Anisotropic chiral Rabi model with a Stark term: seventh level of a sector

A doublet (σz = ±1, σ₊ = σ₋† = |↑⟩⟨↓|) couples to untruncated oscillators a and b. In units of a's quantum,
H = a†a + 0.5b†b + 1.5σz + 0.1σz a†a + 0.4(aσ₊ + a†σ₋) + 0.8(b†σ₊ + bσ₋).
Enclose the seventh-lowest eigenvalue E among the states that H connects to |0,0,↓⟩ (no quanta in a, none in b).

Bounds are rounded outwards (lower ones down, upper ones up). Gaps come from the printed numbers.

aσ₊ annihilates |0,0,↓⟩, and b†σ₊ and a†σ₋ alternately generate |0,0,↓⟩, |0,1,↑⟩, |1,1,↓⟩, |1,2,↑⟩, |2,2,↓⟩, …. In this chain d(n) = ⟨n|H|n⟩ and β(n) = ⟨n−1|H|n⟩², counting sites from 0.
|j,j,↓⟩: d(2j) = j + 0.5j − 1.5 − 0.1j = 1.4j − 1.5, β(2j) = 0.16j.
|j,j+1,↑⟩: d(2j+1) = j + 0.5(j+1) + 1.5 + 0.1j = 1.6j + 2, β(2j+1) = 0.64(j+1).
Thus d = −1.5, 2, −0.1, 3.6, 1.3, 5.2, 2.7, 6.8, … and β = 0, 0.64, 0.16, 1.28, 0.32, 1.92, 0.48, 2.56, ….

For any weight q > 0, a link can lower the energy by at most qψ(n)² + (β/q)ψ(n−1)², by a completed square. So H ≥ diag R, with R(n) = d(n) − q(n) − β(n+1)/q(n+1) and q(0) = 0. For the tail, q(2j) = 0.08j and q(2j+1) = 0.64(j+1) give
R(2j) = 1.4j − 1.5 − 0.08j − 1 = 1.32j − 2.5,
R(2j+1) = 1.6j + 2 − 0.64(j+1) − 2 = 0.96j − 0.64.
Beyond site 9, R(n) ≥ R(10) = 4.1 ≥ x = 3.997, so there the pivots of H − x, eliminated inwards by p(n) = d(n) − x − β(n+1)/p(n+1), are at least q(n). From q(10) = 0.4, rounding down:
p(9): 4.403 − 0.8/0.4 → 2.403
p(8): 0.103 − 3.2/2.403 → −1.229
p(7): 2.803 + 0.64/1.229 → 3.323
p(6): −1.297 − 2.56/3.323 → −2.068
p(5): 1.203 + 0.48/2.068 → 1.435
p(4): −2.697 − 1.92/1.435 → −4.035
p(3): −0.397 + 0.32/4.035 → −0.318
p(2): −4.097 + 1.28/0.318 → −0.072
p(1): −1.997 + 0.16/0.072 → 0.225
p(0): −5.497 − 0.64/0.225 → −8.342
With six negative pivots, Sylvester's law of inertia allows at most six levels below x, so E ≥ 3.997.

Cutting the chain after site 9 can only raise each level (Ritz). At x = 3.999, rounding up:
p(9): 4.401 → 4.401
p(8): 0.101 − 3.2/4.401 → −0.626
p(7): 2.801 + 0.64/0.626 → 3.824
p(6): −1.299 − 2.56/3.824 → −1.968
p(5): 1.201 + 0.48/1.968 → 1.445
p(4): −2.699 − 1.92/1.445 → −4.027
p(3): −0.399 + 0.32/4.027 → −0.319
p(2): −4.099 + 1.28/0.319 → −0.086
p(1): −1.999 + 0.16/0.086 → −0.138
p(0): −5.499 + 0.64/0.138 → −0.861
Seven are negative, so E < 3.999.

Likewise, with more digits and enough sites to converge, for levels 1 to 8:
level | uncoupled | lower | upper
1 | −1.5 | −1.6798 | −1.6797
2 | −0.1 | −0.4831 | −0.4830
3 | 1.3 | 0.7576 | 0.7577
4 | 2 | 2.0236 | 2.0237
5 | 2.7 | 2.2234 | 2.2235
6 | 3.6 | 3.3077 | 3.3078
7 | 4.1 | 3.9983 | 3.9984
8 | 5.2 | 4.6049 | 4.6050
Levels 4 and 5 stay at least 0.199 apart.

Levels 6 to 8 have the mean spacing D ≈ 0.649. Each row is a separate certificate, whose pivots keep more digits than the worked ones.
last site kept | lower (pivots) | upper (chain cut there) | gap/D | time
6 | 2.24 (tail) | 5.80 | 5.5 | 3 ms
7 | 2.78 (tail) | 5.74 | 4.6 | 3 ms
9 | 3.99820 | 3.99841 | 3.2e-4 | 3 ms
10 | 3.99824 | 3.99836 | 1.8e-4 | 3 ms
12 | 3.9983080 | 3.9983106 | 4.0e-6 | 3 ms
14 | 3.998309333 | 3.998309352 | 2.9e-8 | 3 ms
(tail): set by the least R further out.

The uncertified eigenvector's largest weights are 88.9% on |1,2,↑⟩ and 7.1% on |1,1,↓⟩, with ⟨a†a⟩ ≈ 1.04, ⟨b†b⟩ ≈ 1.95 and ⟨σz⟩ ≈ 0.819.